Ten s and d bosons between the U(5), O(6) and SU(3) limits: the lowest L = 0 level

In the interacting boson model of a nucleus, ten bosons occupy one s and five d states. With n_d the number of d bosons, d̃_m = (−1)^m d_(−m) and T_k = [d† × d̃] coupled to rank k,
H = 20 n_d − Q·Q − 2 T₃·T₃, Q = d†s + s†d̃ − 0.4 (√7/2) T₂,
in units of the quadrupole strength. Bound E, the lowest energy with angular momentum L = 0.

After allowing for any numerical error, bounds are rounded outwards (lower ones down, upper ones up), and gaps come from the printed numbers. In the pair matrices, diagonal elements are rounded down, and the others away from zero.

Q = 0.6 Q′ + 0.4 Q″ mixes generators of O(6) and SU(3), so Q·Q = 0.6 Q′·Q′ + 0.4 Q″·Q″ − 0.42 T₂·T₂. In the labels σ of O(6) and τ of O(5), Q′·Q′ = σ(σ + 4) − τ(τ + 3), while Q″·Q″ = C/2 − 3L(L + 1)/8 with the SU(3) Casimir C = λ² + μ² + λμ + 3λ + 3μ, and T₂·T₂ = [4n_d(n_d + 5) − 4τ(τ + 3) + L(L + 1)]/14. Also T₃·T₃ = τ(τ + 3)/2 − L(L + 1)/10. So at L = 0, H = f − 0.6 σ(σ + 4) − 0.2 C, with f = 20.6 n_d + 0.12 n_d² − 0.52 τ(τ + 3), and E is at least the sum of the parts' minima. This L allows τ = 0, 3, 6, 9 with n_d = τ, τ + 2, …, and f is least at n_d = 0, τ = 0. With σ ≤ 10 and C ≤ 20·23 (at λ = 20, μ = 0), E ≥ 0 − 84 − 92 ≥ −176.00. The first two parts both conserve τ, and together are tridiagonal in n_d, since σ(σ + 4) = 10·14 − P†P with P = d̃·d̃ − s². At τ = 0 the diagonal is (−30, −2.72, 35.12, 83.52, 142.48, 212) and the off-diagonal −0.6·(√900, √1568, √1620, √1056, √260), with no eigenvalue below −40.77. Next, τ = 3 has none below −12.42, τ = 6 none below 20.63 and τ = 9 none below 54.96. So E ≥ −40.77 − 92 ≥ −132.77.

H is also a sum over 45 pairs, once one-body terms are shared among 9 partners. On the pair states (s², d²) of spin 0, (sd, d²) of spin 2 and d² of spin 4, the pair Hamiltonian, rounded so that its lowest eigenvalues can only fall, is [−1.1112, −4.4722; −4.4722, 8.5777], [−0.7867, 1.4967; 1.4967, 0.4577] and 2.9777, with lowest eigenvalues ≥ −2.8599, −1.7854 and 2.9777. So E ≥ 45·(−2.8599) ≥ −128.70. Fixing ⟨L·L⟩ = 0 gives −103.27. That optimum is no state, since its unrounded moments give ⟨|d†s − s†d̃|²⟩ ≈ −48 and ⟨T₃·T₃⟩ ≈ −5.2.

Squares of one-body operators can't be negative, so they can be subtracted from H first, as can any multiple of L·L, which vanishes in this sector. The best choice, rounded, is O₁†·O₁ + 0.523 L·L, with O₁ = −0.29 d†s + 0.6 s†d̃ + 0.23 (√7/2) T₂. The pair matrices become [−1.2046, −3.694; −3.694, 13.8707], [−1.6765, 1.3633; 1.3633, 2.8375] and −2.0571, with lowest eigenvalues ≥ −2.0612, −2.0563 and −2.0571. So E ≥ 45·(−2.0612) ≥ −92.76. Unrounded, the bound is −92.67. Reoptimized, it falls to −97.55 without the squares of rank 2, while any other one kind can be left out to these digits.

The lowest L = 0 states of the three symmetry limits, and diagonalization (203 states), give upper bounds. The relaxations' moments are uncertified.
source | bound on E | ⟨n_d⟩ | ⟨n_d²⟩ | ⟨Q·Q⟩ | ⟨T₃·T₃⟩
U(5) vibrator | ≤ −49.99 | 0 | 0 | 50.00 | 0
O(6) γ-soft rotor | ≤ −61.38 | 4.09 | 19.64 | 143.21 | 0.00
SU(3) rotor | ≤ −39.58 | 6.32 | 42.35 | 154.01 | 5.94
diagonalization | ≤ −91.01 | 2.48 | 9.06 | 137.21 | 1.71
with squares (40 ms) | ≥ −92.67 | 2.40 | 9.89 | 138.11 | 1.26
pairs and L·L (20 ms) | ≥ −103.27 | 1.31 | 13.05 | 139.80 | −5.22
So −92.67 ≤ E ≤ −91.01, with the lower bound from the unrounded squares, which aren't printed. Relative to the quadrupole energy 137.21, the gaps are 62% for the separate Casimirs, 30% for the tridiagonal bound, 8.9% for pairs with ⟨L·L⟩ fixed and 1.2% with squares.

Two lower bounds and the upper bound, for even L up to 8:
L | tridiagonal | with squares | E ≤
0 | −132.77 | −92.67 | −91.01
2 | −121.96 | −89.53 | −86.23
4 | −107.08 | −82.16 | −76.73
6 | −88.46 | −70.52 | −63.04
8 | −66.33 | −54.58 | −45.47
E(2) − E(0) lies between 1.48 and 6.44, and the ratio [E(4) − E(0)]/[E(2) − E(0)] between 1.63 and 9.65.